The shared triton in OCHCO⁺

In OCHCO⁺, let x be the part of the nuclei's displacement that changes sign when the triton moves from one C to the other, and y the accompanying part that does not, in mass-weighted units of 0.410 and 0.381 √u Å. In cm⁻¹, on the whole plane,

H = −100 ∂²/∂x² − 116 ∂²/∂y² + V(x) + 329(y − x²)², V = −487.4x² + 196.7x⁴.

The surface was fitted to MP2/def2-TZVPP energies near the valley, for |x| ≤ 1.25 (rms error 7 cm⁻¹); the rounded numbers define H. With other modes frozen and an approximate barrier, its splittings can be far from the molecule's. Bound the lowest levels that are even and odd in x, E₀ and E₁, and δ = E₁ − E₀. All claims are about this model, not about experiment.

Bounds, including intermediate ones, derived ones and any figure marked "at least", are rounded outwards (lower ones down, upper ones up). Percentages and values of δ come from the printed numbers.

The valley y = x² has minima of −301.9 at x = ±1.113. At each x, the motion in y is an oscillator with ground energy √(116·329) ≥ 195.356. Replacing it by that number lowers H (Brattsev and Epstein's form of the Born–Oppenheimer bound). The remaining −100 d²/dx² + V has certified levels above −86.276 and 27.887, so E₀ and E₁ are at least 109.080 and 223.243.

The same oscillator state, f(x)exp(−a(y − x²)²/2) with a = √(329/116), gives Born and Huang's upper bounds. Its dependence on x adds 2·100·ax² ≤ 336.9x² to V, and the levels are at most 280.080 and 555.856. Holding the Gaussian at y = 0.42 instead turns V into 58.0356 − 763.76x² + 525.7x⁴, and gives 216.589 and 434.481.

For a convergent lower bound, set aside 0.2 of the spring as a fixed oscillator:

329(y − x²)² = 65.8(y − 0.42)² + 263.2S² − (65.8/0.8)(x² − 0.42)², S = y − 0.42 − (x² − 0.42)/0.8.

V plus the negative term is about −3998.513 + 932.2x² + 114.45(x² − 5.9)². So H is two oscillators, with quanta 610.64 and 174.73, plus squares. Bazley and Fox's S² ≥ SPS, with P the projector on products of N states in x, of one parity, and L in y, and the like for the other square, leaves a finite matrix. The upper ends are Ritz values in (N + 1) × (L + 1) states. Past 8 × 6, each row is the tightest on E₀ of three sizes tried.

N × L | E₀ | E₁ | δ | time
3 × 2 | [115, 199] | [248, 352] | [49, 237] | 20 ms
4 × 3 | [160, 193] | [306, 340] | [113, 180] | 20 ms
6 × 4 | [179.9, 187.7] | [324, 336] | [136, 157] | 30 ms
8 × 6 | [185.24, 186.23] | [333.0, 334.3] | [146.7, 149.1] | 40 ms
8 × 11 | [185.993, 186.005] | [333.990, 334.002] | [147.985, 148.009] | 60 ms
11 × 15 | [186.00245, 186.00263] | [333.99919, 333.99934] | [147.99656, 147.99689] | 200 ms

This passes the adiabatic lower bound at 3 × 2. Relative to the zero-point energy 488, that bound is off by 16%, Born and Huang's by 19% and the fixed Gaussian's by 6.3%. For this model of OCHCO⁺ with a triton, the best bounds above give 147.99656 ≤ δ ≤ 147.99689. Differences of one-sided bounds are not bounds: the valley alone gives δ ≈ 114.163 (too low), Born and Huang's state gives δ ≈ 275.776 (too high) and the fixed Gaussian gives δ ≈ 217.892 (too high). E₀ lies below the saddle's energy plus the zero-point energy in y, by at least 9.3.

Gaps and ratios use the printed bounds unless stated. Intermediate decimals and uncertified values are each rounded from full precision.